Lower bounds from spin-reflection positivity for a 12-site piece of the triangular lattice in the attractive Hubbard model

The sites, with one orbital each, lie on a triangular grid:

 1   2   3   4
   5   6   7   8
     9      10
      11  12

The 20 nearest-neighbour bonds are 1–2–3–4, 5–6–7–8, 11–12, 1–5, 2–5, 2–6, 3–6, 3–7, 4–7, 4–8, 5–9, 6–9, 7–10, 8–10, 9–11 and 10–12. The Hamiltonian is H = −Σ tᵢⱼhᵢⱼ + U Σ nᵢ↑nᵢ↓, where hᵢⱼ = Σσ (c†ᵢσ cⱼσ + h.c.) hops along a bond. The hopping tᵢⱼ is 0.3 on 7–8, and 1 on the other bonds, with U = −6.

E(N) is the lowest energy of this finite lattice model with N electrons. We certify E(6) and its even neighbours.

Bounds are rounded outwards (lower ones down, upper ones up), unless marked ≈. Differences and percentages come from the printed numbers, and errors marked < are rounded up.

Every multiplet of 6 electrons has a state with three of each spin. Its amplitudes form a 220×220 matrix W, indexed by the up and down occupations a and b. H acts as L(W) = TW + WT + D∘W, where T is the one-body operator for three spinless fermions, ∘ multiplies entries and D(a, b) = −6a·b. So D is minus a Gram matrix.

Replacing a Hermitian W by |W| can't raise that term and changes no other, so some lowest state has W₀ ⪰ 0 (Lieb). If W ≻ 0 and L(W) ⪰ eW, then E(6) tr(W₀W) = tr(W₀L(W)) ≥ e tr(W₀W). This matrix form of Barta's bound needs only 220×220 factorizations for 48,400 amplitudes. The one-electron levels are −3.679, −2.369, −1.637, −0.875, −0.354, −0.126, 0.629, 1.060, 1.482, 1.649, 1.886 and 2.334. W = 1 has L(W) = 2T − 18, so the lowest three give e ≈ 2×(−7.685) − 18 = −33.370. The best determinant found gives −22.35857 and a converged Lanczos vector −24.13090. Errors below are measured from the latter, as shares of the correlation energy between the two, 1.77233.

The matrix exp(−βT) is a number-projected BCS state, and multiplying its entries by exp(−gD), a Gutzwiller factor, keeps it positive. With tr W² = 1 and δ = 10⁻⁷ added to the diagonal, the largest e and the Rayleigh quotient bracket E(6) (a dash is below −100):

β | g = 0 | g = 0.05 | g = 0.1 | g = 0.2 | g = 0.3
0.15 | [−28.2, −21.7] | [−29.2, −21.0] | [−30.1, −20.3] | [−31.4, −19.3] | [−32.2, −18.7]
0.3 | [−27.0, −23.32] | [−26.5, −22.8] | [−27.7, −22.1] | [−29.6, −20.6] | [−31.1, −19.5]
0.4 | [−43, −23.44] | [−25.3, −23.47] | [−26.5, −22.9] | [−28.7, −21.3] | [−30.4, −19.9]
0.7 | [–, −22.4] | [−39, −23.60] | [−24.92, −23.89] | [−26.8, −22.7] | [−28.9, −21.0]
1.5 | [–, −20.7] | [−58, −22.5] | [−35, −23.57] | [−28.1, −23.51] | [−28.6, −21.9]
3 | [–, −20.2] | [−71, −21.9] | [−50, −23.0] | [−43, −23.38] | [−42, −22.0]

The best lower bound here, at β = 0.7 and g = 0.1, errs by 45%, and the best upper bound, at the same point, by 14%. Lanczos vectors grown from W = 1 needn't be positive, so δ is tuned for their lower bounds.

steps | least eigenvalue of W | δ | E(6) ≥ | error | E(6) ≤ | error
4 | −0.007 | 0.03 | −25.76 | 92% | −23.505 | 35%
8 | −0.005 | 0.03 | −26.15 | 114% | −24.052 | 4.5%
12 | 2×10⁻⁴ | 0.01 | −25.79 | 94% | −24.114 | 0.95%
16 | −10⁻⁴ | 0.003 | −24.87 | 42% | −24.1272 | 0.21%
24 | 3×10⁻⁴ | 3×10⁻⁴ | −24.27 | 7.8% | −24.13084 | 0.0034%
32 | 4×10⁻⁴ | 3×10⁻⁵ | −24.1385 | 0.43% | −24.13090 | <0.0006%

After 103 Lanczos steps, W's eigenvalues begin 0.634, 0.339, 0.277, 0.211 and 0.202. With δ = 10⁻⁷ it proves −24.13092 ≤ E(6) ≤ −24.13090, in 0.2 s. Other sectors go the same way.

N | size of W | free electrons | E(N) ≥ | E(N) ≤ | E(N) − E(N − 2)
2 | 12 | −7.358 | −9.2350 | −9.2349 | –
4 | 66 | −12.096 | −17.0513 | −17.0511 | [−7.8164, −7.8161]
6 | 220 | −15.370 | −24.1310 | −24.1309 | [−7.0799, −7.0796]
8 | 495 | −17.120 | −30.8086 | −30.8085 | [−6.6777, −6.6775]
10 | 792 | −17.828 | −37.0817 | −37.0816 | [−6.2732, −6.2730]

So at N = 6 the next pair costs 0.4019 to 0.4024 more than the last, against 1.524 for free electrons.